Traces of powers of H for six Pauli strings on two qubits

Each site has a spin ½ with Pauli matrices X, Y, Z, and a string is a product of these. From symmetries and four moments of the spectrum, bound the lowest eigenvalue E₀ of
  (a) H = 2X₁X₂ − 4Z₁X₂ − 2Y₁X₂ + 2X₁Z₂ + 2Y₁Z₂ + X₁Y₂
  (b) H = −X₁X₂ + Z₁X₂ + Y₁X₂ − X₁Z₂ + Y₁Z₂ + X₁Y₂
  (c) H = 2X₁X₂ − 3Z₁X₂ + Y₁X₂ + 2X₁Z₂ − 3Y₁Z₂ − 3X₁Y₂

Bounds are rounded outwards (lower ones down, upper ones up). Percentages come from the rounded numbers as printed.

(a) Let τ be the trace divided by 4, which picks out the constant term. Then τ(H) = 0 and τ(H²) = 4 + 16 + 4 + 4 + 4 + 1 = 33. The commuting pairs give
  2(2X₁X₂)(2Y₁Z₂) = 8Z₁Y₂
  2(−4Z₁X₂)(2X₁Z₂) = −16Y₁Y₂
  2(−4Z₁X₂)(2Y₁Z₂) = 16X₁Y₂
  2(−4Z₁X₂)(X₁Y₂) = 8Y₁Z₂
  2(−2Y₁X₂)(2X₁Z₂) = 8Z₁Y₂
  2(−2Y₁X₂)(X₁Y₂) = −4Z₁Z₂
  2(2Y₁Z₂)(X₁Y₂) = −4Z₁X₂
so H² = 33 + 16Z₁Y₂ − 16Y₁Y₂ + 16X₁Y₂ + 8Y₁Z₂ − 4Z₁Z₂ − 4Z₁X₂. Pairing equal strings, τ(H³) = −4·(−4) + 2·8 + 16 = 48 and τ(H⁴) = 33² + 16² + 16² + 16² + 8² + 4² + 4² = 1953.

By Samuelson's inequality, a value taken by a fraction w of a list is within √(variance·(1/w − 1)) of its mean. With w = 1/4, E₀ ≥ −√(33·3) = −3√11 ≥ −9.9499.

The same inequality holds for the spectrum of (H − 7/2)². For (H − a)², the mean is τ(H²) + a² and the variance is τ(H⁴) − τ(H²)² − 4aτ(H³) + 4a²τ(H²). Here the mean is 33 + 49/4 = 181/4 and the variance is 1953 − 1089 − 672 + 1617 = 1809. So (E₀ − 7/2)² ≤ 181/4 + √(1809·3) = 181/4 + 9√67, and E₀ ≥ −7.405.

The best mixed state proportional to (H − b)² has as its energy the lower root of τ(H²)x² − τ(H³)x − τ(H²)². From 33x² − 48x − 1089 = 0, E₀ ≤ −5.0631. To do better, take the state (unnormalized, with Z = 1 on ↑):
  (3 − 3i)|↑↑⟩ + 5|↑↓⟩ + (−5 + i)|↓↑⟩ + (4 + 2i)|↓↓⟩ on sites 1 and 2, with ⟨X₁X₂⟩ = −38/89, ⟨X₁Y₂⟩ = 26/89, ⟨X₁Z₂⟩ = −76/89, ⟨Y₁X₂⟩ = 46/89, ⟨Y₁Z₂⟩ = −44/89, ⟨Z₁X₂⟩ = 66/89
This gives ⟨H⟩ = 2·(−38/89) − 4·(66/89) − 2·(46/89) + 2·(−76/89) + 2·(−44/89) + 26/89 = −646/89 ≤ −7.2584.

Hence −7.405 ≤ E₀ ≤ −7.2584, a gap of 2.0% of the trial energy's depth below the spectrum's mean (at 0). Numerically (uncertified) E₀ ≈ −7.2771, so the lower bound has 87% of the slack.

(b) Here τ(H²) = 1 + 1 + 1 + 1 + 1 + 1 = 6. The commuting pairs give
  2(−X₁X₂)(Y₁Z₂) = −2Z₁Y₂
  2(Z₁X₂)(−X₁Z₂) = −2Y₁Y₂
  2(Z₁X₂)(Y₁Z₂) = −2X₁Y₂
  2(Z₁X₂)(X₁Y₂) = −2Y₁Z₂
  2(Y₁X₂)(−X₁Z₂) = 2Z₁Y₂
  2(Y₁X₂)(X₁Y₂) = 2Z₁Z₂
  2(Y₁Z₂)(X₁Y₂) = −2Z₁X₂
so H² = 6 − 2Y₁Y₂ − 2X₁Y₂ − 2Y₁Z₂ + 2Z₁Z₂ − 2Z₁X₂. Pairing equal strings, τ(H³) = −2 − 2 − 2 = −6 and τ(H⁴) = 6² + 2² + 2² + 2² + 2² + 2² = 56.

With w = 1/4, E₀ ≥ −√(6·3) = −3√2 ≥ −4.2427.

The same inequality holds for the spectrum of (H − 1)². Here the mean is 6 + 1 = 7 and the variance is 56 − 36 + 24 + 24 = 68. So (E₀ − 1)² ≤ 7 + √(68·3) = 7 + 2√51, and E₀ ≥ −3.6134.

From 6x² + 6x − 36 = 0, E₀ ≤ −3. To do better, take the state:
  7|↑↑⟩ − 4|↑↓⟩ + (2 − 4i)|↓↑⟩ + (4 − 6i)|↓↓⟩ on sites 1 and 2, with ⟨X₁X₂⟩ = 40/137, ⟨X₁Y₂⟩ = −116/137, ⟨X₁Z₂⟩ = 60/137, ⟨Y₁X₂⟩ = −52/137, ⟨Y₁Z₂⟩ = −104/137, ⟨Z₁X₂⟩ = −120/137
This gives ⟨H⟩ = −40/137 − 120/137 − 52/137 − 60/137 − 104/137 − 116/137 = −492/137 ≤ −3.5912.

Hence −3.6134 ≤ E₀ ≤ −3.5912, a gap of 0.62% of the trial energy's depth below the spectrum's mean (at 0). Numerically E₀ ≈ −3.6039, so the upper bound has 57% of the slack.

(c) Here τ(H²) = 4 + 9 + 1 + 4 + 9 + 9 = 36. The commuting pairs give
  2(2X₁X₂)(−3Y₁Z₂) = −12Z₁Y₂
  2(−3Z₁X₂)(2X₁Z₂) = −12Y₁Y₂
  2(−3Z₁X₂)(−3Y₁Z₂) = −18X₁Y₂
  2(−3Z₁X₂)(−3X₁Y₂) = −18Y₁Z₂
  2(Y₁X₂)(2X₁Z₂) = −4Z₁Y₂
  2(Y₁X₂)(−3X₁Y₂) = −6Z₁Z₂
  2(−3Y₁Z₂)(−3X₁Y₂) = −18Z₁X₂
so H² = 36 − 16Z₁Y₂ − 12Y₁Y₂ − 18X₁Y₂ − 18Y₁Z₂ − 6Z₁Z₂ − 18Z₁X₂. Pairing equal strings, τ(H³) = −3·(−18) − 3·(−18) − 3·(−18) = 162 and τ(H⁴) = 36² + 16² + 12² + 18² + 18² + 6² + 18² = 2704.

With w = 1/4, E₀ ≥ −√(36·3) = −6√3 ≥ −10.3924.

The same inequality holds for the spectrum of (H − 4)². Here the mean is 36 + 16 = 52 and the variance is 2704 − 1296 − 2592 + 2304 = 1120. So (E₀ − 4)² ≤ 52 + √(1120·3) = 52 + 4√210, and E₀ ≥ −6.4865.

From 36x² − 162x − 1296 = 0, E₀ ≤ 9/4 − 3√73/4 ≤ −4.1580. To do better, take the state:
  (3 + 2i)|↑↑⟩ + (5 − 3i)|↑↓⟩ − 6|↓↑⟩ + (1 − 3i)|↓↓⟩ on sites 1 and 2, with ⟨X₁X₂⟩ = −22/31, ⟨X₁Y₂⟩ = 14/93, ⟨X₁Z₂⟩ = −64/93, ⟨Y₁X₂⟩ = −58/93, ⟨Y₁Z₂⟩ = 16/31, ⟨Z₁X₂⟩ = 10/31
This gives ⟨H⟩ = 2·(−22/31) − 3·(10/31) − 58/93 + 2·(−64/93) − 3·(16/31) − 3·(14/93) = −198/31 ≤ −6.3870.

Hence −6.4865 ≤ E₀ ≤ −6.3870, a gap of 1.6% of the trial energy's depth below the spectrum's mean (at 0). Numerically E₀ ≈ −6.4029, so the lower bound has 84% of the slack.